Error bounds on the dipole moment μ_z of 3,4-dimethylenepyrrole

3,4-Dimethylenepyrrole, C₆H₇N, is the planar ring NH–CH–C(CH₂)–C(CH₂)–CH, numbered 1 to 5 in that order, with C6 on C3 and C7 on C4. The ring atoms lie on a circle in the yz plane, with z pointing from its centre to N1 and numbers increasing from +z towards +y, and outside bonds are radial (120° angles within substituents). Its bonds, and their symmetric copies, are N1–C2 = 1.35, C2–C3 = 1.44, C3–C4 = 1.51, C3–C6 = 1.36, N–H = 1.01 and C–H = 1.09 Å. Ĥ is the Coulomb Hamiltonian of 8 π electrons (42 more are frozen) in 7 orbitals: π₁² π₂² π₃² π₄² of Hartree–Fock (RHF) in cc-pVDZ, and the 3 virtual π combinations closest to the STO-3G space. Its rounded integrals define a finite-basis problem, not the continuum one. Energies are in mEh, with totals counted from E(RHF) = −285.624 Eh. The Fock levels are π₁ −580 (50% on N1), π₂ −407 (25% each on C3 and C4), π₃ −360, π₄ −199 (29% each on C2 and C5), π₅ 143 (24% each on C6 and C7), π₆ 327 (20% each on C2 and C5) and π₇ 425 (32% each on C3 and C4). Percentages are uncertified weights of orbitals on atoms and, below, of vectors in excitations i → a of the RHF determinant (only the largest are listed).

ψ is the lowest of 254 ¹A₁ states (in C₂v), and A is the dipole moment μ_z, Σqz over all charges q, about the centre of nuclear charge (in D). Operators are projected on these states. Atomic orbitals are the valence STO-3G functions, projected on the active orbitals and Löwdin-orthogonalized. Enclose ⟨A⟩ in ψ from the means E, a and standard deviations σ, Δ of Ĥ, A in trial states φ: Ritz vectors in the Hartree–Fock determinant's Krylov spaces. A sharp floor under the second level may be used. Bounds are rounded outwards. Widths are taken from the printed bounds; other table entries, intermediate steps and diagnostics use unrounded values.

As an exception, ratios quoted in the text come from the printed numbers. Bounds on sin θ are rounded up, and the worst-case cos θ down.

The one-electron matrix of A has the rounded eigenvalues −8.42, −4.93, −4.83, 1.94, 2.03, 6.97, 7, and the frozen electrons add 7.83. Filling the unrounded ones from either end with 4 pairs gives A₋ = −24.7 ≤ A ≤ A₊ = 43.8. Shell by shell, RHF gives 7.835 (frozen electrons) − 2×5.611 (π₁) + 2×1.726 (π₂) + 2×1.453 (π₃) − 2×0.071 (π₄) ≈ 2.83. The determinant's Δ² = 2×3.61² (π₂ → π₅) + 2×3.16² (π₄ → π₇) + 2×0.690² (π₁ → π₅) + … ≈ 6.90², and its σ² = 249² is 12% π₃ π₄ → π₅ π₆, 8.6% π₄² → π₅² and 7.6% π₂ π₃ → π₆ π₇. The second ¹A₁ level (34% π₄² → π₅²), rounded down, is β = 133. A verified Cholesky factorization of Ĥ − β plus a rank-one term proves that only ψ lies below it (this step needs the whole matrix, and is not timed below).

Write ψ = φ cos θ + χ sin θ, with χ ⊥ φ. Any admixture of levels above β adds to the spread of φ's energy, so (Temple, Eckart) tan θ ≤ σ/(β − E), which for Krylov 2 is 114.4/(133 + 73.0): at worst, sin θ = 0.486 and cos θ = 0.8739. If B ⪰ 0 has mean b in φ, Cauchy–Schwarz gives ⟨B⟩ ≥ ⟨ψ|B|φ⟩²/b ≥ (b cos θ − Δ sin θ)²/b for a positive bracket (Weinhold). Here a = 2.83 and Δ = 6.067. For B = A + 24.7 the bracket is 27.53×0.8739 − 6.067×0.486 = 21.11, so ⟨A⟩ ≥ −24.7 + 21.11²/27.53 ≈ −9. For B = 43.8 − A the bracket is 40.97×0.8739 − 6.067×0.486 = 32.86, so ⟨A⟩ ≤ 43.8 − 32.86²/40.97 ≈ 17.5.

The same steps for each trial state, with the milliseconds taken to find it, give:
φ | dimension | ms | E | σ | a | Δ | sin θ ≤ | lower | upper
RHF | 1 | <0.1 | 0.0 | 249 | 2.83 | 6.90 | 0.883 | −23.0 | 39.6
Krylov 2 | 2 | 0.2 | −73.0 | 114 | 2.83 | 6.07 | 0.486 | −8.5 | 17.5
Krylov 4 | 4 | 0.4 | −88.0 | 40.0 | 2.68 | 5.76 | 0.179 | −0.2 | 6.0
Krylov 6 | 6 | 0.5 | −89.7 | 19.2 | 2.54 | 5.76 | 0.0858 | 1.3 | 3.9
Krylov 8 | 8 | 0.6 | −90.1 | 8.00 | 2.47 | 5.77 | 0.0359 | 2.02 | 2.94
Krylov 12 | 12 | 0.8 | −90.2 | 0.823 | 2.468 | 5.78 | 0.00369 | 2.425 | 2.512
Krylov 16 | 16 | 1 | −90.2 | 0.0786 | 2.4730 | 5.78 | 0.000353 | 2.4689 | 2.4771

The RHF value, 2.82638, is first excluded by Krylov 12, and Krylov 16 proves that correlation in this space lowers ⟨A⟩ by 0.3492 to 0.3575 D. ⟨A⟩ is positive, as Krylov 6 is the first to prove. The width at Krylov 16 is 2.3% of 0.353, the distance from RHF's 2.826 to the uncertified true 2.473.

Diagonalization (uncertified) gives E₀ = −90.18 and ⟨A⟩ = 2.47277, and locates the slack. For some of the trial states, the table compares the bound on sin θ that an exact E₀ would allow with the true value, and then shows what the error χ is made of and how much it changes ⟨A⟩:
φ | E − E₀ | Eckart's √((E − E₀)/(β − E₀)) | true sin θ | χ | unsigned cosine of χ and (A − a)φ | linear term, sin 2θ ⟨χ, Aφ⟩ | ⟨A⟩ − a
Krylov 2 | 17 | 0.28 | 0.19 | 83% doubles | 0.14 | −0.32 | −0.36
Krylov 4 | 2.1 | 0.099 | 0.081 | 79% doubles | 0.23 | −0.21 | −0.21
Krylov 6 | 0.44 | 0.045 | 0.036 | 54% doubles | 0.15 | −0.063 | −0.062
Krylov 8 | 0.071 | 0.018 | 0.013 | 59% singles | 0.037 | 0.0055 | 0.0057
Krylov 12 | 0.00080 | 0.0019 | 0.0013 | 57% doubles | 0.28 | 0.0044 | 0.0044

At Krylov 4, the bound on sin θ is 2.2 times the truth: it allows for an error only 223 above E₀, while the root-mean-square excitation is 496. For Krylov 4, (A − a)φ is 88% singles and χ mainly doubles, and taking the two as parallel overstates the linear term 4.3-fold.

With Krylov 16's sin θ ≤ 0.000353, other observables are bounded too:
observable | range | RHF | a | Δ | lower | upper
π population of C4, the number of electrons in its atomic orbital, averaged over its C₂v images | [0, 2] | 0.9794 | 0.99032 | 0.401 | 0.99003 | 0.99061
quadrupole moment Θ_xx, ½Σq(3x² − r²) over all charges q, about the centre of nuclear charge (in ea₀²) | [−23.1, 9.1] | −9.1961 | −9.0292 | 5.08 | −9.0328 | −9.0256